Temple's bound with a proved gap for a 13-site piece of the square lattice in the Hubbard model

The sites, with one orbital each, lie on a square grid:

 1   2   3   4
 5   6   7   8   9
    10      11  12
    13

The 16 nearest-neighbour bonds are 1–2–3–4, 5–6–7–8–9, 11–12, 1–5, 2–6, 3–7, 4–8, 6–10, 8–11, 9–12 and 10–13. The Hamiltonian is H = −t Σ hᵢⱼ + U Σ nᵢ↑nᵢ↓, where hᵢⱼ = Σσ (c†ᵢσ cⱼσ + h.c.) hops along a bond. Here t = 1 and U = 3, so energies are in units of t.

With four electrons and total spin 0, this finite lattice model has 2,366 multiplets, with energies E₀ ≤ E₁ ≤ …. We bound E₀ from both sides, using only products of the Hamiltonian with vectors.

Bounds are rounded outwards: lower ones (including Temple's ρ) down, and upper ones (the mean energies) up. Differences and percentages come from the printed numbers.

Temple's inequality says that a state with mean energy m and variance σ² gives E₀ ≥ m − σ²/(ρ − m), provided that m < ρ ≤ E₁. It follows from ⟨(H − E₀)(H − ρ)⟩ ≥ 0. A Ritz value for E₁ is an upper bound, so it can't serve as ρ. But the repulsion is positive, so no level Eⱼ falls as U grows, and at U = 0 all are known. The one-electron levels are ±2.7947, ±2.1564, ±1.3731, ±1.1520, ±0.4825, ±0.3075 and 0. Listing their occupations from the lowest up, the free singlets begin:

level | occupations | energy
E₀ | 22 | −9.9022
E₁ | 211 | −9.1189
E₂ | 2101 | −8.8978
E₃ | 121 | −8.4806
E₄ | 202 | −8.3356
E₅ | 1201 | −8.2595

The free E₁ gives ρ = −9.119, but at U = 3 the best trial state has m = −9.120207, which leaves little room. So start from E₃ ≥ −8.481 and raise U in steps, with the start and the steps planned from the numerical low spectrum up to the final U. Eⱼ ≥ x means that at most j levels lie below x, so finding i of them in a window under x leaves at most j − i below the window, there and at all larger U. Residuals verify each value to 10⁻⁴ (0.02 s in all, without the planning).

U | known | eigenvalues found below that | conclusion
1.55 | E₃ ≥ −8.481 | −8.4840 | E₂ ≥ −8.485
2.5 | E₂ ≥ −8.485 | −8.5006 | E₁ ≥ −8.501

So ρ = −8.501 is valid at U = 3, whereas such a chain from E₂ is estimated to end near −8.92. The trial states are Lanczos vectors grown from the free ground singlet, which has Σ⟨nᵢ↑nᵢ↓⟩ = 0.0122 + 0.0426 + 0.0182 + 0.0114 + 0.0156 + 0.0792 + 0.0287 + 0.1106 + 2×0.0263 + 0.0046 + 0.0166 + 0.0001 = 0.3924, and so m ≈ −9.9022 + 3×0.3924. The tridiagonal matrix begins with −8.72, −0.81, 0.50, 4.68, 0.93 on its diagonal and 1.65, 3.00, 5.56, 5.29 beside it. Lehmann's bound is Temple's for the vector of the same Krylov space that makes it highest. Widths are shares of the 0.396 that m gains in all.

Lanczos steps | m ≥ E₀ | σ² | ρ − m | Temple | width | Lehmann | width
0 | −8.7244 | 2.74 | 0.2234 | −21.0 | 3100% | −21.0 | 3100%
1 | −9.056 | 0.348 | 0.555 | −9.69 | 160% | −9.62 | 142%
2 | −9.096 | 0.145 | 0.595 | −9.34 | 62% | −9.26 | 41%
3 | −9.1111 | 0.0384 | 0.6101 | −9.175 | 16% | −9.156 | 11%
4 | −9.116 | 0.0188 | 0.615 | −9.147 | 7.8% | −9.134 | 4.5%
6 | −9.1194 | 0.00235 | 0.6184 | −9.1233 | 0.98% | −9.1217 | 0.58%
8 | −9.11997 | 0.000647 | 0.61897 | −9.1211 | 0.29% | −9.12042 | 0.11%
10 | −9.1201378 | 0.000212 | 0.6191378 | −9.12049 | 0.089% | −9.12025 | 0.028%
12 | −9.120193 | 0.000065 | 0.619193 | −9.12030 | 0.027% | −9.120219 | 0.0066%
15 | −9.120207 | 0.0000032 | 0.619207 | −9.120213 | 0.0015% | −9.120210 | 0.00076%

Taking E₀ ≈ −9.120207, after two steps the upper bound is off by 0.024 and Temple's by 0.22. The inequality allows the admixed states to sit at ρ, 0.619 above E₀, while their typical excitation energy σ²/(m − E₀) is 0.145/0.024 ≈ 6.0. The numerical E₁ ≈ −8.430 in place of ρ would narrow Temple's last bracket by a factor of 1.11. Temple's last bound is −9.120213, and Lehmann's best gives −9.120210 ≤ E₀ ≤ −9.120207. This singlet is nondegenerate, with the next at least 0.619207 higher.